# Squares that vanish on the high-spin state: the two half-filled orbitals of the triplet [CH2]C([NH])=S

The triplet C₂H₃NS (SMILES [CH2]C([NH])=S, with its heavy atoms numbered from the left). It lies in the xy plane. Bond lengths in Å: C1–H6 1.07. We keep 2 electrons in 2 localized ROHF/6-31G* orbitals of the triplet, and freeze the other 36. Half filled in the mean field: 1 = p(S), 2 = pz(C1) − pz(N).

H = Σ h_pq E_pq + ½ Σ (pq|rs) (E_pq E_rs − δ_qr E_ps), where E_pq = a†_p↑ a_q↑ + a†_p↓ a_q↓. It is defined by these rounded integrals, in millihartree, with h_pq = h_qp and (pq|rs) = (qp|rs) = (rs|pq). Any others are zero.
h11 = −646, h22 = −577
(11|11) = 468, (11|22) = 193, (22|22) = 468
(12|12) = 1

Proved bounds are rounded outwards. Means, estimates and other approximate numbers below are rounded one at a time, so a list of them can miss its exact total in the last digit, and one that shows as zero may just be small.

The determinant |↑↑⟩, with every spin up, is the only one with its spin, so it is an exact eigenstate. Its energy is E₀ = −646 − 577 + 193 − 1 = −1031. Is it the lowest state of 2 electrons, and by how much? The aim is to decide that by writing H − E₀ as a sum of squares |A|² = A†A with nothing left over.

Diagonalizing in floating point finds no lower state, so try to prove that there is none.

## Which squares can appear

The squares must add up to zero in this state, so each A must annihilate it. Write E12 for E_pq with p = 1 and q = 2, n1 = E11 and T12 = E12 + E21. The state has no singlet pair to remove and no room to add one, so P_pp = a_p↓ a_p↑ and P_pq = a_q↓ a_p↑ + a_p↓ a_q↑ annihilate it, and so do their adjoints. No electron can move either, so E_pq − δ_pq annihilates it too. Operators that remove a triplet pair don't, so the repulsion of triplet pairs has to be disposed of in some other way. Between the pairs pq and rs it is (pr|qs) − (ps|qr), with the lower triangle
12: 192

## Cancelling the triplet repulsion

Each electron has one partner, so for any symmetric matrix λ we may subtract λ(1) + λ(2) from the repulsion of every pair if we add λ to h. With one triplet pair, half its repulsion on the diagonal of λ cancels it:
λ11 = 96, λ22 = 96

What remains is H − E₀ = Σ M_xy P_x†P_y + f. Between the pairs pq and rs, M is half of (pr|qs) + (ps|qr) for the shifted repulsion:
P11: 276
P22: 1, 276
P12: 0, 0, 1
The one-electron part f vanishes in the high-spin state. With its highest level taken as zero, it is
f = 69 − 69 n1

## Paying for the one-electron part

Let N_s = Σ |P_pp|² + ½ Σ_{p<q} |P_pq|² count the singlet pairs. It equals (2 − S(S + 1))/2 for total spin S, and so does the same sum for the adjoints. Call the margin of a matrix the largest γ for which its quadratic form is still a sum of squares after subtracting γ N_s. It is the lowest eigenvalue between normalized pairs, which we round down and check exactly. M has the margin 2, but f favours pairing the electrons in its lowest eigenvectors, and has to be paid for first.

The squares of the adjoints supply one-electron terms. For different p, q and r,
P_pp P_pp† − P_pp† P_pp = 1 − n_p
P_pq P_pq† − P_pq† P_pq = 2 − n_p − n_q
P_pq P_pp† − P_pp† P_pq = −E_pq
So look for a symmetric Q with Σ Q_xy (P_y P_x† − P_x† P_y) = f, up to a multiple of the fixed number of electrons. Then what remains is Σ Q_xy P_y P_x† + Σ (M − Q)_xy P_x†P_y. The simplest solution pays for each level with its own P_pp, and for each hop with the P_pp of the lower of its two orbitals:
Q(P11, P11) = 69
Q has the margin 0 and M − Q has 2, so H − E₀ ≥ 2 N_s.

There are more unknowns than equations, so the other pairs can share the load. A numerical search for the largest total margin reaches about 2.0 (computed, not proved), and its rounded Q gains nothing over the simplest solution, so we keep the simplest one.

## Result

So it is proved that the multiplet with S = 1 is the only ground state of this Hamiltonian, as Hund's first rule would suggest, with the energy −1031 exactly, and that every other spin lies above it by at least the amount in the table. Only these orbitals take part, and they were optimized for one spin, so this doesn't settle the molecule's own spin.
The last column comes from diagonalizing in floating point, and isn't part of the proof.

| S | N_s | lower bound on its energy minus E₀ | computed |
| --- | --- | --- | --- |
| 0 | 1 | 2 | 2.0 |

# The same method for the two half-filled orbitals of the triplet [CH2]C([NH])=S with its C1–H6 bond stretched to 1.65 Å

The triplet C₂H₃NS (SMILES [CH2]C([NH])=S, with its heavy atoms numbered from the left), with its C1–H6 bond stretched from 1.08 to 1.65 Å. It lies in the xy plane. We keep 2 electrons in 2 localized ROHF/6-31G* orbitals of the triplet, and freeze the other 36. Half filled in the mean field: 1 = p(S), 2 = pz(C1) − pz(N).

H = Σ h_pq E_pq + ½ Σ (pq|rs) (E_pq E_rs − δ_qr E_ps), where E_pq = a†_p↑ a_q↑ + a†_p↓ a_q↓. It is defined by these rounded integrals, in millihartree, with h_pq = h_qp and (pq|rs) = (qp|rs) = (rs|pq). Any others are zero.
h11 = −649, h22 = −581
(11|11) = 465, (11|22) = 194, (22|22) = 473
(12|12) = 1

The determinant |↑↑⟩, with every spin up, is the only one with its spin, so it is an exact eigenstate. Its energy is E₀ = −649 − 581 + 194 − 1 = −1037. Is it the lowest state of 2 electrons, and by how much? The aim is to decide that by writing H − E₀ as a sum of squares |A|² = A†A with nothing left over.

Diagonalizing in floating point finds no lower state, so try to prove that there is none.

## Which squares can appear

The state has no singlet pair to remove and no room to add one, so P_pp = a_p↓ a_p↑ and P_pq = a_q↓ a_p↑ + a_p↓ a_q↑ annihilate it, and so do their adjoints. Operators that remove a triplet pair don't, so the repulsion of triplet pairs has to be disposed of in some other way. Between the pairs pq and rs it is (pr|qs) − (ps|qr), with the lower triangle
12: 193

## Cancelling the triplet repulsion

Each electron has one partner, so for any symmetric matrix λ we may subtract λ(1) + λ(2) from the repulsion of every pair if we add λ to h. With one triplet pair, half its repulsion on the diagonal of λ cancels it:
λ11 = 96.5, λ22 = 96.5

What remains is H − E₀ = Σ M_xy P_x†P_y + f. Between the pairs pq and rs, M is half of (pr|qs) + (ps|qr) for the shifted repulsion:
P11: 272
P22: 1, 280
P12: 0, 0, 1
The one-electron part f vanishes in the high-spin state. With its highest level taken as zero, it is
f = 68 − 68 n1

## Paying for the one-electron part

Let N_s = Σ |P_pp|² + ½ Σ_{p<q} |P_pq|² count the singlet pairs. It equals (2 − S(S + 1))/2 for total spin S, and so does the same sum for the adjoints. M has the margin 2, but f favours pairing the electrons in its lowest eigenvectors, and has to be paid for first.

The simplest solution pays for each level with its own P_pp, and for each hop with the P_pp of the lower of its two orbitals:
Q(P11, P11) = 68
Q has the margin 0 and M − Q has 2, so H − E₀ ≥ 2 N_s.

A numerical search for the largest total margin reaches about 2.0 (computed, not proved), and its rounded Q gains nothing over the simplest solution, so we keep the simplest one.

## Result

So it is proved that the multiplet with S = 1 is the only ground state of this Hamiltonian, as Hund's first rule would suggest, with the energy −1037 exactly, and that every other spin lies above it by at least the amount in the table. Only these orbitals take part, and they were optimized for one spin, so this doesn't settle the molecule's own spin.
The last column comes from diagonalizing in floating point, and isn't part of the proof.

| S | N_s | lower bound on its energy minus E₀ | computed |
| --- | --- | --- | --- |
| 0 | 1 | 2 | 2.0 |

# The same method for the two half-filled orbitals of the triplet [CH2]C([NH])=S with its C1–H6 bond stretched to 2.35 Å

The triplet C₂H₃NS (SMILES [CH2]C([NH])=S, with its heavy atoms numbered from the left), with its C1–H6 bond stretched from 1.08 to 2.35 Å. It lies in the xy plane. We keep 2 electrons in 2 localized ROHF/6-31G* orbitals of the triplet, and freeze the other 36. Half filled in the mean field: 1 = p(S), 2 = pz(C1) − pz(N).

H = Σ h_pq E_pq + ½ Σ (pq|rs) (E_pq E_rs − δ_qr E_ps), where E_pq = a†_p↑ a_q↑ + a†_p↓ a_q↓. It is defined by these rounded integrals, in millihartree, with h_pq = h_qp and (pq|rs) = (qp|rs) = (rs|pq). Any others are zero.
h11 = −652, h22 = −590
(11|11) = 460, (11|22) = 194, (22|22) = 479
(12|12) = 1

The determinant |↑↑⟩, with every spin up, is the only one with its spin, so it is an exact eigenstate. Its energy is E₀ = −652 − 590 + 194 − 1 = −1049. Is it the lowest state of 2 electrons, and by how much? The aim is to decide that by writing H − E₀ as a sum of squares |A|² = A†A with nothing left over.

Diagonalizing in floating point finds no lower state, so try to prove that there is none.

## Which squares can appear

The state has no singlet pair to remove and no room to add one, so P_pp = a_p↓ a_p↑ and P_pq = a_q↓ a_p↑ + a_p↓ a_q↑ annihilate it, and so do their adjoints. Operators that remove a triplet pair don't, so the repulsion of triplet pairs has to be disposed of in some other way. Between the pairs pq and rs it is (pr|qs) − (ps|qr), with the lower triangle
12: 193

## Cancelling the triplet repulsion

Each electron has one partner, so for any symmetric matrix λ we may subtract λ(1) + λ(2) from the repulsion of every pair if we add λ to h. With one triplet pair, half its repulsion on the diagonal of λ cancels it:
λ11 = 96.5, λ22 = 96.5

What remains is H − E₀ = Σ M_xy P_x†P_y + f. Between the pairs pq and rs, M is half of (pr|qs) + (ps|qr) for the shifted repulsion:
P11: 267
P22: 1, 286
P12: 0, 0, 1
The one-electron part f vanishes in the high-spin state. With its highest level taken as zero, it is
f = 62 − 62 n1

## Paying for the one-electron part

Let N_s = Σ |P_pp|² + ½ Σ_{p<q} |P_pq|² count the singlet pairs. It equals (2 − S(S + 1))/2 for total spin S, and so does the same sum for the adjoints. M has the margin 2, but f favours pairing the electrons in its lowest eigenvectors, and has to be paid for first.

The simplest solution pays for each level with its own P_pp, and for each hop with the P_pp of the lower of its two orbitals:
Q(P11, P11) = 62
Q has the margin 0 and M − Q has 2, so H − E₀ ≥ 2 N_s.

A numerical search for the largest total margin reaches about 2.0 (computed, not proved), and its rounded Q gains nothing over the simplest solution, so we keep the simplest one.

## Result

So it is proved that the multiplet with S = 1 is the only ground state of this Hamiltonian, as Hund's first rule would suggest, with the energy −1049 exactly, and that every other spin lies above it by at least the amount in the table. Only these orbitals take part, and they were optimized for one spin, so this doesn't settle the molecule's own spin.
The last column comes from diagonalizing in floating point, and isn't part of the proof.

| S | N_s | lower bound on its energy minus E₀ | computed |
| --- | --- | --- | --- |
| 0 | 1 | 2 | 2.0 |

# The same method for the three half-filled orbitals of NiH(CH₃)⁺ with its Ni–C bond stretched to 2.10 Å, taken as a quartet

NiH(CH₃)⁺, bent to 120°, with its Ni–C bond stretched from 1.86 to 2.10 Å. Bond lengths in Å: C–H4 1.10. We keep 3 electrons in 3 localized ROHF/def2-SVP orbitals of the quartet, and freeze the other 34. Half filled in the mean field: 1 = d(Ni), 2 = d′(Ni), 3 = sp(C).

H = Σ h_pq E_pq + ½ Σ (pq|rs) (E_pq E_rs − δ_qr E_ps), where E_pq = a†_p↑ a_q↑ + a†_p↓ a_q↓. It is defined by these rounded integrals, in millihartree, with h_pq = h_qp and (pq|rs) = (qp|rs) = (rs|pq). Any others are zero.
h11 = −2243, h22 = −2185, h33 = −1348, h13 = 1, h23 = −22
(11|11) = 1042, (11|22) = 915, (11|33) = 325, (22|22) = 970, (22|33) = 322, (33|33) = 493
(12|12) = 44, (13|13) = 2, (23|23) = 4
(11|13) = 1, (11|23) = −5, (22|13) = 1, (22|23) = −6, (33|13) = −1, (33|23) = 10

The determinant |↑↑↑⟩, with every spin up, is the only one with its spin, so it is an exact eigenstate. Its energy is E₀ = −2243 − 2185 − 1348 + 915 + 325 + 322 − 44 − 2 − 4 = −4264. Is it the lowest state of 3 electrons, and by how much? The aim is to decide that by writing H − E₀ as a sum of squares |A|² = A†A with nothing left over.

Diagonalizing in floating point finds no lower state, so try to prove that there is none.

## Which squares can appear

The state has no singlet pair to remove and no room to add one, so P_pp = a_p↓ a_p↑ and P_pq = a_q↓ a_p↑ + a_p↓ a_q↑ annihilate it, and so do their adjoints. Operators that remove a triplet pair don't, so the repulsion of triplet pairs has to be disposed of in some other way. Between the pairs pq and rs it is (pr|qs) − (ps|qr), with the lower triangle
12: 871
13: −5, 323
23: −1, 0, 318

## Cancelling the triplet repulsion

Each electron has two partners, so for any symmetric matrix λ we may subtract λ(1) + λ(2) from the repulsion of every pair if we add 2 λ to h. With three orbitals, λ has just as many elements as the triplet matrix, and cancels it exactly. The diagonal needs λ_pp + λ_qq = (pp|qq) − (pq|pq), and the rest λ_pq = (pq|rr) − (pr|rq), where r is the third orbital:
λ11 = 438, λ22 = 433, λ33 = −115, λ13 = 1, λ23 = −5

What remains is H − E₀ = Σ M_xy P_x†P_y + f. Between the pairs pq and rs, M is half of (pr|qs) + (ps|qr) for the shifted repulsion:
P11: 166
P22: 44, 104
P33: 2, 4, 723
P12: 0, 0, 0, 44
P13: 0, 0, −2, 0, 2
P23: 0, −1, 15, 0, 0, 4
The one-electron part f vanishes in the high-spin state. With its highest level taken as zero, it is
f = 307 − 48 n1 − 259 n3 + 3 T13 − 32 T23

## Paying for the one-electron part

Let N_s = Σ |P_pp|² + ½ Σ_{p<q} |P_pq|² count the singlet pairs. It equals (3.75 − S(S + 1))/2 for total spin S, and so does the same sum for the adjoints. M has the margin 3.9, but f favours pairing the electrons in its lowest eigenvectors, and has to be paid for first.

For different p, q and r,
P_pp P_pp† − P_pp† P_pp = 1 − n_p
P_pq P_pq† − P_pq† P_pq = 2 − n_p − n_q
P_pq P_pp† − P_pp† P_pq = −E_pq
P_rq P_rp† − P_rp† P_rq = −E_pq
The simplest solution pays for each level with its own P_pp, and for each hop with the P_pp of the lower of its two orbitals:
Q(P11, P11) = 48, Q(P33, P33) = 259, Q(P33, P13) = −3, Q(P33, P23) = 32
Q has the margin −7.8 and M − Q has 3.9, so H − E₀ ≥ −3.9 N_s.

A numerical search for the largest total margin reaches about 2.3 (computed, not proved), and its rounded Q is
Q(P11, P11) = 58, Q(P22, P22) = 8, Q(P33, P33) = 290, Q(P12, P12) = 23, Q(P23, P23) = 2, Q(P11, P33) = 20, Q(P11, P12) = −1, Q(P11, P13) = −2, Q(P11, P23) = 2, Q(P22, P33) = 47, Q(P22, P12) = 1, Q(P22, P23) = 4, Q(P33, P12) = −1, Q(P33, P13) = −1, Q(P33, P23) = 25, Q(P12, P13) = 3
Q has the margin −1 and M − Q has 2.6, so H − E₀ ≥ 1.6 N_s.

## Result

So it is proved that the multiplet with S = 3/2 is the only ground state of this Hamiltonian, as Hund's first rule would suggest, with the energy −4264 exactly, and that every other spin lies above it by at least the amount in the table. Only these orbitals take part, and they were optimized for one spin, so this doesn't settle the molecule's own spin.
The last column comes from diagonalizing in floating point, and isn't part of the proof.

| S | N_s | lower bound on its energy minus E₀ | computed |
| --- | --- | --- | --- |
| 1/2 | 1.5 | 2.4 | 4.0 |

# The same method for the four half-filled orbitals of Cr(CO)₂ with its Cr–C4 bond stretched to 2.20 Å, taken as a quintet

Cr(CO)₂, linear at the metal, with its Cr–C4 bond stretched from 1.89 to 2.20 Å. It lies along z. Bond lengths in Å: Cr–C2 1.89. We keep 4 electrons in 4 localized ROHF/def2-SVP orbitals of the quintet, and freeze the other 48. Half filled in the mean field: 1 = sd(Cr), 2 = dxz(Cr), 3 = dxy(Cr), 4 = dx²−y²(Cr).

H = Σ h_pq E_pq + ½ Σ (pq|rs) (E_pq E_rs − δ_qr E_ps), where E_pq = a†_p↑ a_q↑ + a†_p↓ a_q↓. It is defined by these rounded integrals, in millihartree, with h_pq = h_qp and (pq|rs) = (qp|rs) = (rs|pq). Any others are zero.
h11 = −1889, h22 = −2208, h33 = −2277, h44 = −2253, h14 = −93
(11|11) = 489, (11|22) = 549, (11|33) = 557, (11|44) = 551, (22|22) = 690, (22|33) = 666, (22|44) = 656, (33|33) = 753, (33|44) = 715, (44|44) = 743
(12|12) = 12, (13|13) = 27, (14|14) = 28, (23|23) = 27, (24|24) = 28, (34|34) = 16
(11|14) = 24, (22|14) = 34, (33|14) = 32, (44|14) = 27
(13|34) = −3

The determinant |↑↑↑↑⟩, with every spin up, is the only one with its spin, so it is an exact eigenstate. Its energy is E₀ = −1889 − 2208 − 2277 − 2253 + 549 + 557 + 551 + 666 + 656 + 715 − 12 − 27 − 28 − 27 − 28 − 16 = −5071. Is it the lowest state of 4 electrons, and by how much? The aim is to decide that by writing H − E₀ as a sum of squares |A|² = A†A with nothing left over.

Diagonalizing in floating point finds no lower state, so try to prove that there is none.

## Which squares can appear

The state has no singlet pair to remove and no room to add one, so P_pp = a_p↓ a_p↑ and P_pq = a_q↓ a_p↑ + a_p↓ a_q↑ annihilate it, and so do their adjoints. Operators that remove a triplet pair don't, so the repulsion of triplet pairs has to be disposed of in some other way. Between the pairs pq and rs it is (pr|qs) − (ps|qr), with the lower triangle
12: 537
13: 0, 530
14: 0, 0, 523
23: 0, 0, 0, 639
24: −34, 0, 0, 0, 628
34: 0, −35, 0, 0, 0, 699

## Cancelling the triplet repulsion

Each electron has three partners, so for any symmetric matrix λ we may subtract λ(1) + λ(2) from the repulsion of every pair if we add 3 λ to h. The least-squares choice is λ = (v − tr v/6)/2, where v_pq = Σ_r ((pq|rr) − (pr|rq)) is the mean field. Rounded, it is
λ11 = 202, λ22 = 309, λ33 = 341, λ44 = 332, λ14 = 35

That leaves a much smaller triplet repulsion w,
12: 26
13: 0, −13
14: 0, 0, −11
23: 0, 0, 0, −11
24: 1, 0, 0, 0, −13
34: 0, 0, 0, 0, 0, 26
Take w_pq,rs to be antisymmetric in p, q and in r, s. Up to one-electron terms, this repulsion is ¼ Σ w_pq,rs (E_rp − δ_rp)†(E_qs − δ_qs), summed over all four indices, which is a quadratic form in operators that annihilate the state. Its lowest eigenvalue is at least −7.1, so it becomes a sum of squares when 7.1 Σ |E_pq − δ_pq|² is added. That sum is four times the number of singlet pairs, so 28.4 comes off the energy of every singlet pair. The one-electron terms, ¾ Σ w_pr,qr E_pq, are 1.5 n1 + 1.5 n2 + 1.5 n3 + 1.5 n4 − 0.75 T14, and they join h.

What remains is H − E₀ ≥ Σ M_xy P_x†P_y + f. Between the pairs pq and rs, M is half of (pr|qs) + (ps|qr) for the shifted repulsion, less 28.4 on the diagonal for each P_pp and 14.2 for each P_pq, as those have the squared norm 2:
P11: 56.6
P22: 12, 43.6
P33: 27, 27, 42.6
P44: 28, 28, 16, 50.6
P12: 0, 0, 0, 0, 10.8
P13: 0, 0, 0, 0, 0, 6.3
P14: −11, 0, −3, −8, 0, 0, 8.3
P23: 0, 0, 0, 0, 0, 0, 0, 7.3
P24: 0, 0, 0, 0, −0.5, 0, 0, 0, 7.3
P34: 0, 0, 0, 0, 0, −3, 0, 0, 0, 14.8
The one-electron part f vanishes in the high-spin state. With its highest level taken as zero, it is
f = 59 − 29 n1 − 27 n2 − 3 n4 + 11.25 T14

## Paying for the one-electron part

Let N_s = Σ |P_pp|² + ½ Σ_{p<q} |P_pq|² count the singlet pairs. It equals (6 − S(S + 1))/2 for total spin S, and so does the same sum for the adjoints. M has the margin 6.2, but f favours pairing the electrons in its lowest eigenvectors, and has to be paid for first.

The simplest solution pays for each level with its own P_pp, and for each hop with the P_pp of the lower of its two orbitals:
Q(P11, P11) = 29, Q(P22, P22) = 27, Q(P44, P44) = 3, Q(P11, P14) = −11.25
Q has the margin −7.1 and M − Q has −11.7, so H − E₀ ≥ −18.8 N_s.

A numerical search for the largest total margin reaches about 5.9 (computed, not proved), and its rounded Q is
Q(P11, P11) = 34, Q(P22, P22) = 26, Q(P33, P33) = 11, Q(P44, P44) = 12, Q(P12, P12) = 8, Q(P14, P14) = 2, Q(P23, P23) = 4, Q(P24, P24) = 4, Q(P11, P22) = −2, Q(P11, P33) = 11, Q(P11, P44) = 13, Q(P11, P14) = −8.25, Q(P22, P33) = 14, Q(P22, P44) = 13, Q(P22, P14) = 3, Q(P33, P44) = 12, Q(P33, P14) = −1, Q(P44, P14) = −2, Q(P12, P24) = −1
Q has the margin −1 and M − Q has 4.9, so H − E₀ ≥ 3.9 N_s.

## Result

So it is proved that the multiplet with S = 2 is the only ground state of this Hamiltonian, as Hund's first rule would suggest, with the energy −5071 exactly, and that every other spin lies above it by at least the amount in the table. Only these orbitals take part, and they were optimized for one spin, so this doesn't settle the molecule's own spin.
The last column comes from diagonalizing in floating point, and isn't part of the proof.

| S | N_s | lower bound on its energy minus E₀ | computed |
| --- | --- | --- | --- |
| 1 | 2 | 7.8 | 79.0 |
| 0 | 3 | 11.7 | 110.2 |